Three lower bounds compared for a quadratic-plus-quartic potential in two dimensions

(a) A particle in two dimensions has H = −∇² + V with V = r⁴ + 9r² (ħ²/2m = 1). E₀ is its lowest energy with angular momentum ℓ = 1. Bound E₀ by a solvable potential, by a factorization and by Temple's inequality.
(b) As in (a), with ℓ = 2.

Bounds are rounded outwards (lower ones down, upper ones up), and energy variances are rounded up. Gaps, percentages and ratios of misses come from the rounded numbers as printed.

(a) Writing ψ = re^(iθ)f(r) makes f a radial function in 4 dimensions, with ∇²f = f″ + 3f′/r and weight r³.

The harmonic potential V₀ = 169r²/16 has levels eₙ = (13/4)(4n + 4). Since
  V − V₀ + 5/8 = r⁴ − 25r²/16 + 5/8 = (r² − 25/32)² + 15/1024 ≥ 0
min–max gives E₀ ≥ 13 − 5/8 = 99/8.

For real W(r), integrating ‖f′ + Wf‖² by parts gives H = A†A + U, with A = d/dr + W and U = V + div W − W², where div W = W′ + 3W/r (it is enough to treat f that vanish near r = 0). As A†A ≥ 0, E₀ ≥ inf U, and a number lies under U if the difference can be written with no negative term. With W = br² + ar, U = (1 − b²)r⁴ − 2abr³ + (9 − a²)r² + 5br + 4a, and inf U is largest near a = 3.13 and b = 0.135. For W = 5r²/32 + 25r/8,
  div W = 25r/32 + 25/2 and W² = 25r⁴/1024 + 125r³/128 + 625r²/64
  U = 999r⁴/1024 − 125r³/128 − 49r²/64 + 25r/32 + 25/2
  U − 25/2 = r(r − 1)²(999r/1024 + 4837/20480) + (15123/20480)r(r − 61/71)² ≥ 0
so E₀ ≥ 25/2 = 12.5.

Let E₁ be the next level in this sector. The harmonic potential V₀ = 49r²/4 has levels eₙ = (7/2)(4n + 4). Since
  V − V₀ + 8/3 = r⁴ − 13r²/4 + 8/3 = (r² − 13/8)² + 5/192 ≥ 0
min–max gives E₁ ≥ 28 − 8/3 = 76/3. If E₁ ≥ ρ, then (H − E₀)(H − ρ) ≥ 0, so a state of mean energy η < ρ and variance σ² gives Temple's bounds η − σ²/(ρ − η) ≤ E₀ ≤ η.

For f = φ = e^(−5r²/3), (H − 40/3)f = (r⁴ − 19r²/9)φ. Averaging over the normalized φ², ⟨rⁿ⁺²⟩/⟨rⁿ⟩ = 3(n + 4)/20, so ⟨r²⟩ = 3/5, ⟨r⁴⟩ = 27/50, ⟨r⁶⟩ = 81/125 and ⟨r⁸⟩ = 243/250. Then
  (f, (H − 40/3)f) = ⟨r⁴ − 19r²/9⟩ = 27/50 − 19/15 = −109/150
  ‖(H − 40/3)f‖² = ⟨r⁸ − 38r⁶/9 + 361r⁴/81⟩ = 243/250 − 342/125 + 361/150 = 241/375
so η = 40/3 − 109/150 = 1891/150 and σ² = 241/375 − (109/150)² < 0.115. Thus E₀ ≥ 1891/150 − 0.115/(76/3 − 1891/150) > 12.5976.

So 12.5976 ≤ E₀ ≤ 12.6067, a gap of 0.072% of the height above the bottom of the well. Numerically (uncertified) E₀ ≈ 12.60183. On the same scale the lower bounds 12.3750, 12.5000 and 12.5976 miss it by 1.8%, 0.81% and 0.034%, and the upper by 0.039%. Here Temple's inequality comes 0.10183/0.00423 ≈ 24 times closer than the factorization.

(b) Writing ψ = r²e^(2iθ)f(r) makes f a radial function in 6 dimensions, with ∇²f = f″ + 5f′/r and weight r⁵.

The harmonic potential V₀ = 100r²/9 has levels eₙ = (10/3)(4n + 6). Since
  V − V₀ + 9/8 = r⁴ − 19r²/9 + 9/8 = (r² − 19/18)² + 7/648 ≥ 0
min–max gives E₀ ≥ 20 − 9/8 = 151/8.

For real W(r), integrating ‖f′ + Wf‖² by parts gives H = A†A + U, with A = d/dr + W and U = V + div W − W², where div W = W′ + 5W/r (it is enough to treat f that vanish near r = 0). With W = br² + ar, U = (1 − b²)r⁴ − 2abr³ + (9 − a²)r² + 7br + 6a, and inf U is largest near a = 3.17 and b = 0.154. For W = r²/8 + 51r/16,
  div W = 7r/8 + 153/8 and W² = r⁴/64 + 51r³/64 + 2601r²/256
  U = 63r⁴/64 − 51r³/64 − 297r²/256 + 7r/8 + 153/8
  U − 9729/512 = (r − 1)²(63r²/64 + 75r/64 + 25/256) + (13/128)(r − 1/2)² ≥ 0
so E₀ ≥ 9729/512 > 19.0019.

The harmonic potential V₀ = 49r²/4 has levels eₙ = (7/2)(4n + 6). Since
  V − V₀ + 8/3 = r⁴ − 13r²/4 + 8/3 = (r² − 13/8)² + 5/192 ≥ 0
min–max gives E₁ ≥ 35 − 8/3 = 97/3.

For f = φ = e^(−5r²/3), (H − 20)f = (r⁴ − 19r²/9)φ. Averaging over the normalized φ², ⟨rⁿ⁺²⟩/⟨rⁿ⟩ = 3(n + 6)/20, so ⟨r²⟩ = 9/10, ⟨r⁴⟩ = 27/25, ⟨r⁶⟩ = 81/50 and ⟨r⁸⟩ = 729/250. Then
  (f, (H − 20)f) = ⟨r⁴ − 19r²/9⟩ = 27/25 − 19/10 = −41/50
  ‖(H − 20)f‖² = ⟨r⁸ − 38r⁶/9 + 361r⁴/81⟩ = 729/250 − 171/25 + 361/75 = 667/750
so η = 20 − 41/50 = 959/50 and σ² = 667/750 − (41/50)² = 1627/7500. Thus E₀ ≥ 959/50 − (1627/7500)/(97/3 − 959/50) = 189048/9865 > 19.1635.

So 19.1635 ≤ E₀ ≤ 19.1800, a gap of 0.086% of the height above the bottom of the well. Numerically (uncertified) E₀ ≈ 19.17213. On the same scale the lower bounds 18.8750, 19.0019 and 19.1635 miss it by 1.5%, 0.89% and 0.045%, and the upper by 0.041%. Here Temple's inequality comes 0.17023/0.00863 ≈ 20 times closer than the factorization.